The dipole moment μ_z of cyclopentadienone from density matrices under an energy cap

Cyclopentadienone, C₅H₄O, is the planar ring C(O)–CH–CH–CH–CH, numbered 1 to 5 in that order, with O6 on C1. The ring atoms lie on a circle in the yz plane, with z pointing from its centre to C1 and numbers increasing from +z towards +y, and outside bonds are radial. Its bonds, and their symmetric copies, are C1–C2 = 1.51, C2–C3 = 1.35, C3–C4 = 1.49, C1–O6 = 1.21 and C–H = 1.09 Å. Ĥ is the Coulomb Hamiltonian of 6 π electrons (36 more are frozen) in 6 orbitals: π₁² π₂² π₃² of Hartree–Fock (RHF) in cc-pVDZ, and the 3 virtual π combinations closest to the STO-3G space. Its rounded integrals define a finite-basis problem, not the continuum one. Energies are in mEh, with totals counted from E(RHF) = −266.500 Eh. The Fock levels are π₁ −562 (37% on O6), π₂ −447 (28% on O6), π₃ −338 (33% each on C2 and C5), π₄ 112 (20% each on C1 and O6), π₅ 342 (33% each on C3 and C4) and π₆ 367 (43% on C1). Percentages are uncertified weights of orbitals on atoms and, below, of vectors in excitations i → a of the RHF determinant (only the largest are listed).

ψ is the lowest of 95 ¹A₁ states (in C₂v), and A is the dipole moment μ_z, Σqz over all charges q, about the centre of nuclear charge (in D). Operators are projected on these states. Enclose ⟨A⟩ in ψ by semidefinite programs over the 204 elements of the one- and two-electron density matrices, given the electron number N, the spin S and an upper bound U on the energy. Bounds are rounded outwards. Widths are taken from the printed bounds; other table entries, intermediate steps and diagnostics use unrounded values.

The one-electron matrix of A has the rounded eigenvalues −9.77, −4.16, 0.49, 0.52, 6.47, 6.5, and the frozen electrons add −0.68. Filling the unrounded ones from either end with 3 pairs gives A₋ = −27.6 ≤ A ≤ A₊ = 26.3. Shell by shell, RHF gives −0.681 (frozen electrons) − 2×4.385 (π₁) + 2×0.299 (π₂) + 2×2.599 (π₃) ≈ −3.65. Every state has ⟨O†O⟩ ≥ 0 for O ~ aa (D), a†a† (Q) and a†a (G), and ⟨O†O + OO†⟩ ≥ 0 for aaa (T1) and a†aa (T2). For O ~ a†a that keep its spin and spatial symmetry, the eigenstate ψ also obeys 7 Brillouin equations ⟨[Ĥ, O]⟩ = 0 (B) and, being the lowest, stability, ⟨[O†, [Ĥ, O]]⟩ ≥ 0 (St). So ⟨A⟩ lies between the extremes of A over all density matrices that pass these tests and have ⟨Ĥ⟩ ≤ U; no gap is needed. With U = −82.69, from full CI, verified dual solutions give these intervals, whose widths are in units of 0.648, the distance from RHF's −3.653 to the uncertified true −3.005:
conditions | largest block | seconds | energy ≥ | ⟨A⟩ | width
D and occupations ≤ 2 | 13 | 0.066 | −1153 | [−23.3, 17.3] | 63
DQ | 13 | 0.070 | −206 | [−7.6, 2.3] | 15
DQG | 20 | 0.14 | −87.7 | [−4.3, −1.7] | 4.0
DQG + B | 20 | 0.14 | −87.7 | [−3.40, −2.58] | 1.3
DQG + T1 + T2 | 112 | 1.6 | −82.777 | [−3.17, −2.83] | 0.52
DQG + T1 + T2 + B | 112 | 1.6 | −82.777 | [−3.051, −2.957] | 0.15

B removes 68% of the DQG width. It cannot raise the energy bound, since the relaxed set is closed under orbital rotations. T1 and T2 take the distance from that bound to U from 5.01 to 0.087, for which a square-root law predicts a width of 2.6×√(0.087/5.01) ≈ 0.34; it is 0.34. Keeping occupations between 0 and 2, DQG + B gives [−3.8, −2.4] without D, [−3.8, −2.5] without Q and [−5.5, 1.4] without G.

On states of this N and S, with the squares O†O sorted by O's spin, the DQG certificates read, with rounded multipliers, A + 4.3 ⪰ 0.131(U − Ĥ) + squares, whose mean in ψ includes 48% from singlet G, 16% from triplet G and 16% from singlet D; and −1.7 − A ⪰ 0.127(U − Ĥ) + squares, whose mean in ψ includes 44% from singlet G, 20% from triplet G and 19% from singlet D. DQG's extreme one-electron density matrices (uncertified) differ most in:
element | of A | at the minimum | in ψ | at the maximum
π₂–π₄ | 4.28 | −0.072 | 0.026 | 0.130
π₃–π₅ | 2.87 | −0.034 | 0.022 | 0.057
π₁–π₆ | 1.24 | 0.009 | 0.019 | 0.035
π₄ | −0.4 | 0.117 | 0.114 | 0.141
The minimum has |⟨[Ĥ, O]⟩| = 120 for the rotation of π₂ into π₄, and a violated doublet T2 condition, led by a†(π₆) a(π₅) a(π₄). The maximum has |⟨[Ĥ, O]⟩| = 120 for the rotation of π₂ into π₄, and a violated doublet T2 condition, led by a†(π₅) a(π₆) a(π₁).

Looser caps give these intervals, beside the extremes over genuine states under the same cap:
cap U | all ¹A₁ states (uncertified) | DQG | DQG + B | DQG + B + St
none | – | [−27.6, 26.3] | [−26.4, 24.8] | [−17.6, 15.4]
0 (RHF) | [−8.4, 2.1] | [−8.6, 2.3] | [−5.4, −0.8] | [−5.4, −0.8]
−77.5 (CISD) | [−4.3, −1.7] | [−4.9, −1.2] | [−3.6, −2.3] | [−3.6, −2.3]
−82.69 (full CI) | [−3.06, −2.95] | [−4.3, −1.7] | [−3.40, −2.58] | [−3.40, −2.58]

Under the RHF and CISD caps, DQG + B gives a narrower interval than perfect knowledge of which density matrices belong to states would. With no cap, B and St leave 61% of DQG's interval, and B alone 95%. The RHF value, −3.6531, is first excluded by DQG + B, and DQG + T1 + T2 + B proves that correlation in this space raises ⟨A⟩ by 0.602 to 0.697 D. ⟨A⟩ is negative, as DQG is the first to prove.